Local energies for the transverse-field Ising model on an open chain of four sites

The bonds ⟨ij⟩ are 1–2, 2–3, 3–4. With Pauli matrices, H = Σ J ZᵢZⱼ − Σ h Xᵢ. Enclose the lowest eigenvalue E₀ for
  (a) J = 1; h = 4
  (b) J = −3; h = 1

Bounds are rounded outwards (lower ones down, upper ones up). Percentages come from the rounded numbers as printed.

(a) No off-diagonal element is positive, so by Perron–Frobenius some ground state is nonnegative and has every symmetry. Up to the site permutation (1 4)(2 3), and flipping all spins, the amplitudes (with their weights) are ψ₁ on ↑↑↑↑ (2), ψ₂ on ↓↑↑↑ (4), ψ₃ on ↑↓↑↑ (4), ψ₄ on ↓↓↑↑ (2), ψ₅ on ↓↑↓↑ (2), ψ₆ on ↓↑↑↓ (2). The weight w counts the configurations that share an amplitude. H is symmetric for the squared norm Σ wψ², and ⟨H⟩ = Σ wψ(Hψ)/Σ wψ². On the amplitudes, H acts as
  (Hψ)₁ = 3ψ₁ − 8ψ₂ − 8ψ₃
  (Hψ)₂ = −4ψ₁ + ψ₂ − 4ψ₄ − 4ψ₅ − 4ψ₆
  (Hψ)₃ = −4ψ₁ − ψ₃ − 4ψ₄ − 4ψ₅ − 4ψ₆
  (Hψ)₄ = −8ψ₂ − 8ψ₃ + ψ₄
  (Hψ)₅ = −8ψ₂ − 8ψ₃ − 3ψ₅
  (Hψ)₆ = −8ψ₂ − 8ψ₃ − ψ₆
The row sums are −13, −15, −17, −15, −19, −17, so E₀ ≥ −19 (Gershgorin).

For any positive ψ, the lowest level is a weighted average of the entry-by-entry ratios Hψ/ψ, as the overlap of ψ with that nonnegative ground state shows. So the least ratio is a lower bound (Barta), while ⟨H⟩ is an upper bound. ψ = (4, 5, 5, 5, 6, 5) gives Hψ = (−68, −75, −85, −75, −98, −85), with ratios of about −17, −15, −17, −15, −16.33, −17. The least gives E₀ ≥ −17, and ⟨H⟩ = (−544 − 1500 − 1700 − 750 − 1176 − 850)/(32 + 100 + 100 + 50 + 72 + 50) = −1630/101 ≤ −16.1386.

ψ = (13, 14, 16, 14, 18, 16) gives Hψ = (−201, −230, −260, −226, −294, −256), with ratios of about −15.46, −16.43, −16.25, −16.14, −16.33, −16. The least gives E₀ ≥ −115/7 ≥ −16.4286, and ⟨H⟩ = (−5226 − 12880 − 16640 − 6328 − 10584 − 8192)/(338 + 784 + 1024 + 392 + 648 + 512) ≤ −16.1844.

ψ = (58, 65, 74, 65, 84, 73) gives Hψ = (−938, −1055, −1194, −1047, −1364, −1185), with ratios of about −16.17, −16.23, −16.14, −16.11, −16.24, −16.23. The least gives E₀ ≥ −341/21 ≥ −16.2381, and ⟨H⟩ = (−108808 − 274300 − 353424 − 136110 − 229152 − 173010)/(6728 + 16900 + 21904 + 8450 + 14112 + 10658) ≤ −16.1875.

Hence −16.2381 ≤ E₀ ≤ −16.1875, a gap of 0.38% of the trial energy's depth below the best unsymmetrized configuration (at −3). Numerically (uncertified) E₀ ≈ −16.1877, so the lower bound has over 99% of the slack.

(b) Now
  (Hψ)₁ = −9ψ₁ − 2ψ₂ − 2ψ₃
  (Hψ)₂ = −ψ₁ − 3ψ₂ − ψ₄ − ψ₅ − ψ₆
  (Hψ)₃ = −ψ₁ + 3ψ₃ − ψ₄ − ψ₅ − ψ₆
  (Hψ)₄ = −2ψ₂ − 2ψ₃ − 3ψ₄
  (Hψ)₅ = −2ψ₂ − 2ψ₃ + 9ψ₅
  (Hψ)₆ = −2ψ₂ − 2ψ₃ + 3ψ₆
The row sums are −13, −7, −1, −7, 5, −1, so E₀ ≥ −13.

ψ = (4, 1, 1, 1, 1, 1) gives Hψ = (−40, −10, −4, −7, 5, −1), with ratios −10, −10, −4, −7, 5, −1. The least gives E₀ ≥ −10, and ⟨H⟩ = (−320 − 40 − 16 − 14 + 10 − 2)/(32 + 4 + 4 + 2 + 2 + 2) = −191/23 ≤ −8.3043.

ψ = (20, 4, 2, 2, 1, 1) gives Hψ = (−192, −36, −18, −18, −3, −9), with ratios −9.6, −9, −9, −9, −3, −9. The least gives E₀ ≥ −48/5 = −9.6, and ⟨H⟩ = (−7680 − 576 − 144 − 72 − 6 − 18)/(800 + 64 + 16 + 8 + 2 + 2) = −2124/223 ≤ −9.5246.

ψ = (83, 15, 8, 8, 3, 4) gives Hψ = (−793, −143, −74, −70, −19, −34), with ratios of about −9.55, −9.53, −9.25, −8.75, −6.33, −8.5. The least gives E₀ ≥ −793/83 ≥ −9.5543, and ⟨H⟩ = (−131638 − 8580 − 2368 − 1120 − 114 − 272)/(13778 + 900 + 256 + 128 + 18 + 32) ≤ −9.5349.

Hence −9.5543 ≤ E₀ ≤ −9.5349, a gap of 3.6% of the trial energy's depth below the best unsymmetrized configuration (at −9). Numerically E₀ ≈ −9.5371, so the lower bound has 89% of the slack.